Delsarte–Yudin bounds for 34 particles on the sphere S² with the soft-core repulsion 1/(1 + (r/1.2)⁶)

N = 34 classical particles lie on the unit sphere in ℝ³, and r is the chord between two. The energy E sums 1/(1 + (r/1.2)⁶) over all 561 pairs, and E₀ is its minimum. Particles may coincide.

Bounds are rounded outwards (lower ones down, upper ones up). Gaps and the slack on the trial come from the printed bounds, and shares of the slack are rounded so that they add up.

Write 1/(1 + (r/1.2)⁶) as f(t), with t = x·y = 1 − r²/2. The zonal polynomials of S² are P₁ = t, P₂ = (3t² − 1)/2, P₃ = (5t³ − 3t)/2, P₄ = (35t⁴ − 30t² + 3)/8, P₅ = (63t⁵ − 70t³ + 15t)/8, … By the addition theorem, each structure factor S_k = 1 + (1/17) Σ_pairs P_k(t) is a sum of squares. For h = Σ c_k P_k,
E = 578 c₀ − 17 h(1) + Σ_pairs (f − h) + 17 Σ_(k≥1) c_k S_k,
so E₀ ≥ 578 c₀ − 17 h(1) if h ≤ f and c₁, c₂, … ≥ 0. Numerically f = 0.412 + 0.574 P₁ + 0.196 P₂ − 0.0817 P₃ − 0.106 P₄ − 0.0310 P₅ + 0.0170 P₆ + … The negative P₃ term rules out h = f.

Linear programs find h, and interval arithmetic proves h ≤ f. The dual optimum (uncertified) gives a particle w partners at each contact point t, and its first negative S_k shows the least degree worth trying next.
degree | t (w) with w ≥ 0.01 | f(t) | lower bound | next S_k ≤ −0.002 (k ≤ 30) | seconds
1 | −0.03 (33) | 0.255 | 142.7 | S₂ = −15 | 0.06
2 | −1 (3.2), −0.178 (23.4), 1 (6.4) | 0.045, 0.186, 1 | 184.85 | S₅ = −2.5 | 0.02
5 | −0.939 (3.7), −0.173 (22.9), 1 (6.4) | 0.049, 0.188, 1 | 185.20 | – | 0.05

The best of 300 descents puts the particles on 4 sites, to within r = 0.02: 2 sites holding 9 and 2 sites holding 8. Pairs of sites lie at t = −0.363 (×1), −0.333 (×4), −0.303 (×1). Its S_k start 0.015, 0.075, 19, 8.8, 0.098, 13. Its verified energy gives 185.20 ≤ E₀ ≤ 186.84. Random positions average 231.36, so the correlation energy (the amount that the upper bound saves) is 44.52. Relative to the correlation energy, the gap is 99% at degree 1, 4.5% at 2 and 3.7% at 5.

A short certificate is exactly
h = 0.3497 + 0.469 P₁ + 0.172 P₂ + 0.009 P₅,
with h ≤ f proved on 13 subintervals. It has h(1) = 0.9997 against f(1) = 1, so E₀ ≥ 185.13. Its slack on the trial is 1.71. From unrounded values, the S_k supply 20.7% of that, including S₁ (6.9%) and S₂ (12.9%). The table shares out the rest, assigning the trial's pairs to the nearest local minimum of f − h.
t | P₁, P₂, P₅ | f | h | pairs | share of slack
−0.948 | −0.948, 0.848, −0.352 | 0.0481 | 0.0478 | 0 | 0%
−0.174 | −0.174, −0.455, −0.281 | 0.1874 | 0.1874 | 433 | 77.0%
1 | 1, 1, 1 | 1.0000 | 0.9997 | 128 | 2.3%

The same h gives E₀ ≥ 0.17485N² − 0.49985N for every N.
N | lower | trial's sites × occupancy | upper
32 | 163.05 | 2×6 + 4×5 | 166.15
33 | 173.91 | 1×9 + 3×8 | 175.46
34 | 185.13 | 2×9 + 2×8 | 186.84
35 | 196.69 | 3×9 + 1×8 | 198.39
36 | 208.61 | 4×9 | 210.12

Must particles come close? If all pairs have r ≥ r₀, h ≤ f is only needed there, and degree 30 gives E ≥ 185.36 for r₀ = 0.05, E ≥ 186.32 for r₀ = 0.1 and E ≥ 191.84 for r₀ = 0.2. The last exceeds the upper bound, so every ground state has a pair with r < 0.2.